How small can Pa⁺ be?

The protactinium ion Pa⁺ has 90 electrons and a fixed nucleus, with H = Σᵢ(−½∇ᵢ² − 91/rᵢ) + W (continuum, nonrelativistic, atomic units), where W sums 1/rᵢⱼ over 4005 pairs. What do bounds on energies prove about ⟨Σrᵢ⟩, ⟨Σrᵢ²⟩ and ⟨Σ1/rᵢ²⟩ in an exact ground state, of energy E?

Bounds are rounded outwards (lower ones down, upper ones up), as are the two percentages that pin ⟨Σ1/rᵢ²⟩. The gap and percentages come from the printed numbers.

The Hartree–Fock determinant [Rn] 5f³ 6d ⁵L° gives E ≤ −25007. So for an observable A and any number t, a lower bound L on H + tA gives, in the ground state, t⟨A⟩ ≥ L − E ≥ L + 25007. Smearing the 90 electrons to Gaussians of width s lowers their repulsion, and their difference from a screening charge (charges q shaped like exp(−r²/a²)) has a positive Coulomb energy. Dropping that square gives Onsager's inequality W ≥ Σᵢu(rᵢ) − D, with u(r) = maxₛ[Σq erf(r/√(a² + s²))/r − 1/(√(2π)s)] and D = ΣΣqq′/√(π(a² + a′²)). That leaves independent electrons, whose lowest levels we add up. At t = 0, (q, a) = (4, 0.024), (15.9, 0.089), (38.4, 0.28), (30, 0.92) gives D ≤ 9711.74 (the unrounded sum of self-energies near 266, 1133, 2101, 390 and cross terms near 779, 617, 147, 2345, 582, 1352). At a few radii, with one term for each Gaussian and the smeared electron's self-energy last, adding the terms as rounded:

r | best s | u(r) | screened charge 91 − ru
0.01 | 0.012 | 161 + 199 + 155 + 37 − 33 = 519 | 85.8
0.03 | 0.017 | 113 + 191 + 154 + 37 − 23 = 472 | 76.8
0.1 | 0.036 | 40.0 + 136.6 + 147.3 + 36.6 − 11.1 = 349.4 | 56.1
0.3 | 0.084 | 13.3 + 53.0 + 109.2 + 35.4 − 4.7 = 206.2 | 29.1
1 | 0.30 | 4.00 + 15.90 + 38.38 + 25.68 − 1.33 = 82.63 | 8.4
3 | 1.2 | 1.33 + 5.30 + 12.79 + 9.95 − 0.33 = 29.04 | 3.9

Lower bounds on the filled levels of −½∇² − 91/r + u are 1s² −3637.78, 2s² −634.02, 2p⁶ −614.82, 3s² −160.86, 3p⁶ −151.11, 3d¹⁰ −132.46, 4s² −40.96, 4p⁶ −36.40, 4d¹⁰ −27.81, 4f¹⁴ −15.90, 5s² −9.29, 5p⁶ −7.50, 5d¹⁰ −4.34, 6s² −1.86, 6p⁶ −1.41, 5f⁴ −0.86, so E ≥ −15709.12 − 9711.74 ≥ −25421. That gap, 414 or 1.7% of the upper bound's size, gets divided by t, so t can't be small, while a large t distorts the atom.

The virial theorem puts the kinetic energy at T ≤ 25421. Hardy's inequality gives ⟨Σ1/rᵢ²⟩ ≤ 8T ≤ 203368. Filling oscillator shells, 2 × 1.5 + 6 × 2.5 + 12 × 3.5 + 20 × 4.5 + 30 × 5.5 + 20 × 6.5 = 445, gives ⟨Σrᵢ²⟩ ≥ 445²/2T ≥ 3.8. Filling hydrogenic ones gives ⟨Σ1/rᵢ⟩ ≤ 2√((2/2 + 8/8 + 18/18 + 32/32 + 30/50)T) ≤ 684, so ⟨Σrᵢ⟩ ≥ 90²/684 ≥ 11.8. Adding tA to the one-electron potential, and refitting the screening, gives, around the best t:

A | t | L | ⟨A⟩
Σ1/rᵢ² | −0.02 | −26388 | ≤ 69050
Σ1/rᵢ² | −0.05 | −28274 | ≤ 65340
Σ1/rᵢ² | −0.1 | −34448 | ≤ 94410
Σ1/rᵢ² | 0.03 | −24241 | ≥ 25533
Σ1/rᵢ² | 0.07 | −22996 | ≥ 28728
Σ1/rᵢ² | 0.15 | −21159 | ≥ 25653
Σrᵢ | 50 | −23589 | ≥ 28.3
Σrᵢ | 100 | −22037 | ≥ 29.7
Σrᵢ | 200 | −19253 | ≥ 28.7
Σrᵢ² | 50 | −24348 | ≥ 13.1
Σrᵢ² | 100 | −23602 | ≥ 14.0
Σrᵢ² | 200 | −22401 | ≥ 13.0

With the term 100r², (q, a) = (2.5, 0.019), (8.7, 0.06), (25, 0.16), (53.9, 0.42) gives D ≤ 12208.17 and, per electron, the lower bounds 1s² −3592.49, 2s² −589.73, 2p⁶ −570.47, 3s² −118.97, 3p⁶ −109.07, 3d¹⁰ −89.91, 4s² 0.87, 4p⁶ 5.44, 4d¹⁰ 14.03, 4f¹⁴ 25.67, 5s² 48.04, 5p⁶ 50.35, 5d¹⁰ 54.45, 5f¹² 59.04, so H + tA ≥ −11393.50 − 12208.17 ≥ −23602. Hence ⟨Σrᵢ²⟩ ≥ (−23602 + 25007)/100 ≥ 14.0. Compared with t = 0, this filling has 8 more in 5f, with 2 fewer in 6s and 6 fewer in 6p.

With the term 100r, (q, a) = (2.5, 0.019), (9.5, 0.061), (27.2, 0.17), (50.6, 0.43) gives D ≤ 12254.71 and, per electron, the lower bounds 1s² −3586.77, 2s² −580.64, 2p⁶ −562.00, 3s² −104.04, 3p⁶ −94.65, 3d¹⁰ −76.71, 4s² 22.00, 4p⁶ 26.44, 4d¹⁰ 34.73, 4f¹⁴ 45.86, 5s² 69.04, 5p⁶ 71.25, 5d¹⁰ 75.21, 5f¹² 79.89, so H + tA ≥ −9781.56 − 12254.71 ≥ −22037. Hence ⟨Σrᵢ⟩ ≥ (−22037 + 25007)/100 ≥ 29.7.

The term −0.05/r² lowers the effective l of s states to √(¼ − 0.1) − ½ = −0.11. Then (q, a) = (3.6, 0.02), (15.6, 0.083), (38.4, 0.27), (30.6, 0.9) gives D ≤ 9878.56 and, per electron, the lower bounds 1s² −4731.56, 2s² −743.58, 2p⁶ −640.68, 3s² −184.92, 3p⁶ −156.17, 3d¹⁰ −134.12, 4s² −47.28, 4p⁶ −37.60, 4d¹⁰ −28.10, 4f¹⁴ −15.81, 5s² −10.96, 5p⁶ −7.80, 5d¹⁰ −4.41, 6s² −2.17, 6p⁶ −1.49, 5f⁴ −0.88, so H + tA ≥ −18394.54 − 9878.56 ≥ −28274. Hence ⟨Σ1/rᵢ²⟩ ≤ (−28274 + 25007)/(−0.05) ≤ 65340.

For comparison, per electron in the determinant's (not canonical) orbitals:

subshell | ⟨1/r²⟩ | ⟨r⟩ | ⟨r²⟩
1s | 16394 | 0.0166 | 0.000369
2s | 1858 | 0.0695 | 0.00566
2p | 621 | 0.0587 | 0.00416
3s | 435 | 0.173 | 0.0341
3p | 146 | 0.164 | 0.0312
3d | 85.4 | 0.142 | 0.0236
4s | 118 | 0.370 | 0.154
4p | 39.2 | 0.370 | 0.155
4d | 22.0 | 0.367 | 0.154
4f | 13.4 | 0.355 | 0.147
5s | 29.5 | 0.771 | 0.663
5p | 9.55 | 0.806 | 0.727
5d | 4.65 | 0.906 | 0.931
5f | 1.51 | 1.42 | 2.48
6s | 5.05 | 1.79 | 3.57
6p | 1.48 | 2.02 | 4.58
6d | 0.437 | 3.04 | 10.7
sum over all 90 | 43896 | 53.3 | 73.1

So ⟨Σ1/rᵢ²⟩, of which 1s supplies 75%, is pinned between 65% and 149% of the determinant's value. The bound on ⟨Σrᵢ⟩ reaches 56% (from T alone, 22%), and that on ⟨Σrᵢ²⟩, of which 6p supplies 38%, reaches 19% (from T alone, 5.2%). Neither gets an upper bound, since for t < 0 the energy is unbounded below.